Two-sided bounds on the π ionization energies of chloranil

Chloranil, C₆Cl₄O₂, has the SMILES O=C1C(Cl)=C(Cl)C(=O)C(Cl)=C1Cl, whose order numbers its heavy atoms. It is held planar, with these (y, z) in Å and their images under y → −y and z → −z: O1 (2.67, 0), C2 (1.45, 0), C3 (0.67, 1.28), Cl4 (1.60, 2.70). Ĥ is the Coulomb Hamiltonian of 10 of its 16 valence π electrons (110 electrons in all are frozen) in 9 orbitals: π₄² π₅² π₆² π₇² π₈² of Hartree–Fock (RHF) in 6-31G, and the 4 virtual π combinations closest to the STO-3G space. Its rounded integrals define a finite-basis problem, not the continuum one. Energies are in eV, with totals counted from E(RHF) = −2214.513 Eh. The Fock levels are π₄ −14.69 (16% each on O1 and O8), π₅ −14.30, π₆ −14.00, π₇ −11.36 (11% each on O1 and O8), π₈ −10.94, π₉ 0.23 (17% each on O1 and O8), π₁₀ 4.21, π₁₁ 5.29 (30% each on C2 and C7) and π₁₂ 9.26 (17% each on C2 and C7). Percentages are uncertified weights of orbitals on atoms and, below, of vectors in excitations i → a of the RHF determinant (only the largest are listed).

ψ is the lowest of 1374 ¹Ag states (in D₂h). Bound the vertical ionization energies I₁ ≤ I₂ ≤ …, counted within each symmetry, to ²B₂g, ²B₃u and ²B₁g states of C₆Cl₄O₂⁺ in the same orbitals, with trial spaces of up to n + 1 holes and n particles (1h, 2h1p, …) and sharp floors under higher levels. Bounds are rounded outwards. Widths are taken from the printed bounds; other table entries, intermediate steps and diagnostics use unrounded values.

As exceptions, the intervals for I + ε and comparisons between bounds come from the printed numbers. In the tables, the Ritz value θ₁ is an upper bound, and so is rounded up.

A converged Temple bound fixes ψ's energy at −0.9885. Counted from there, Ritz values θ_j are upper bounds on I_j. Let W be the Gram matrix of their residuals, with W₁₁ = σ₁². Let β_m be level m + 1, rounded down after an untimed diagonalization and proved by a Cholesky factorization, so that I_(m+1) ≥ β_m. If θ_m < β_m, the eigenvalues of the m×m matrix θ_j δ_jk − W_jk/√((β_m − θ_j)(β_m − θ_k)) are lower bounds on I₁ to I_m (Lehmann; Temple for m = 1).

²B₂g has 2188 states, beginning with 95% π₈ hole, 44% π₆ π₈ → π₉, 69% π₆ π₈ → π₉ and 27% π₅ π₇ → π₉, and β₁ = 17.89, β₂ = 18.99 and β₃ = 19.46. The bare π₈ hole has θ = 10.935 + 0.988, and 20% of its variance is from 2h1p terms; its largest part is 9.6% π₇² π₈ → π₉². At 3h2p, θ₁ = 11.000, θ₂ = 18.279, W₁₁ = 0.7795, W₂₂ = 9.307 and |W₁₂| = 0.05512. Temple gives I₁ ≥ 11.000 − 0.7795/(17.89 − 11.000) ≈ 10.88. For m = 2 the diagonal is 11.000 − 0.7795/7.990 = 10.90 and 18.279 − 9.307/0.711 = 5.19, and the coupling 0.05512/√(7.990×0.711) = 0.0231, so I₁ ≥ 5.18 and I₂ ≥ 10.90.
space | size | ms | θ₁ | σ₁ | I₁ ≥ (m = 1) | I₁ ≥ (m = 2) | I₁ ≥ (m = 3) | I₂ without β₁
1h | 1 | 3 | 11.93 | 4.30 | 8.83 | – | – | –
2h1p | 25 | 6 | 11.66 | 3.84 | 9.28 | −140 | – | [9.64, 18.88]
3h2p | 199 | 6 | 11.01 | 0.883 | 10.88 | 5.18 | −51.17 | [10.90, 18.28]
4h3p | 719 | 31 | 10.984 | 0.496 | 10.947 | 10.952 | 10.953 | [17.59, 17.91]
5h4p | 1469 | 260 | 10.9784 | 0.0575 | 10.9778 | 10.9779 | 10.9779 | [17.836, 17.897]
At 3h2p, m = 3 is 480 times looser than Temple.

²B₃u has 2212 states, beginning with 95% π₇ hole, 87% π₄ hole, 49% π₆ π₇ → π₉ and 41% π₅ π₈ → π₉, and β₁ = 14.24, β₂ = 18.07 and β₃ = 19.28. The bare π₇ hole has θ = 11.360 + 0.988, and 19% of its variance is from 2h1p terms; its largest part is 12% π₇ π₈² → π₁₀². At 2h1p, Temple gives I₁ ≥ 12.104 − 3.670²/(14.24 − 12.104) ≈ 5.79.
space | size | ms | θ₁ | σ₁ | I₁ ≥ (m = 1) | I₁ ≥ (m = 2) | I₁ ≥ (m = 3) | I₂ without β₁
1h | 2 | 8 | 12.35 | 4.05 | 3.68 | 6.09 | – | [10.03, 15.69]
2h1p | 27 | 7 | 12.11 | 3.67 | 5.79 | 8.90 | −51.24 | [10.91, 15.02]
3h2p | 203 | 8 | 11.51 | 0.871 | 11.23 | 11.39 | 6.52 | [13.76, 14.32]
4h3p | 728 | 39 | 11.496 | 0.569 | 11.377 | 11.444 | 11.452 | [14.15, 14.27]
5h4p | 1484 | 300 | 11.4884 | 0.0639 | 11.4868 | 11.4877 | 11.4877 | [14.2449, 14.2490]
6h5p | 2009 | 840 | 11.4883 | 0.0269 | 11.4880 | 11.4881 | 11.4881 | [14.2484, 14.2487]
At 4h3p, m = 3 is 2.7 times as tight as Temple. At 3h2p, m = 3 is 18 times looser than Temple.

²B₁g has 2212 states, beginning with 89% π₆ hole, 49% π₈² → π₉, 34% π₇² → π₉ and 47% π₄ π₇ → π₉, and β₁ = 15.15, β₂ = 17.07 and β₃ = 19.74. The bare π₆ hole has θ = 14.000 + 0.988, and 21% of its variance is from 2h1p terms; its largest part is 12% π₆ π₇ π₈ → π₉ π₁₀. At 3h2p, Temple gives I₁ ≥ 13.627 − 1.379²/(15.15 − 13.627) ≈ 12.37.
space | size | ms | θ₁ | σ₁ | I₁ ≥ (m = 1) | I₁ ≥ (m = 2) | I₁ ≥ (m = 3)
1h | 1 | 4 | 14.99 | 5.00 | −141 | – | –
2h1p | 27 | 8 | 14.46 | 4.27 | −11.71 | 5.15 | 10.39
3h2p | 201 | 7 | 13.63 | 1.38 | 12.37 | 11.69 | 12.78
4h3p | 731 | 37 | 13.59 | 0.824 | 13.15 | 13.39 | 13.47
5h4p | 1481 | 300 | 13.5691 | 0.123 | 13.5594 | 13.5647 | 13.5666
6h5p | 2011 | 800 | 13.5689 | 0.0438 | 13.5676 | 13.5683 | 13.5685
At 2h1p, m = 3 is 6.4 times as tight as Temple.

The best bounds, including those from β, compare with Koopmans' theorem (ε is the Fock level, as rounded) as follows, for the distinct tabulated levels enclosed to within 2 eV:
state | largest part | I | width/I | Koopmans' −ε | I + ε
1 ²B₂g | 95% π₈ hole | [10.9779, 10.9784] | 0.0046% | 10.94 | [0.0379, 0.0384]
1 ²B₃u | 95% π₇ hole | [11.4881, 11.4883] | 0.0017% | 11.36 | [0.1281, 0.1283]
1 ²B₁g | 89% π₆ hole | [13.5685, 13.5689] | 0.0029% | 14.00 | [−0.4315, −0.4311]
2 ²B₃u | 87% π₄ hole | [14.2484, 14.2487] | 0.0021% | 14.69 | [−0.4416, −0.4413]
2 ²B₂g | 44% π₆ π₈ → π₉ | [17.89, 17.897] | 0.039% | – | –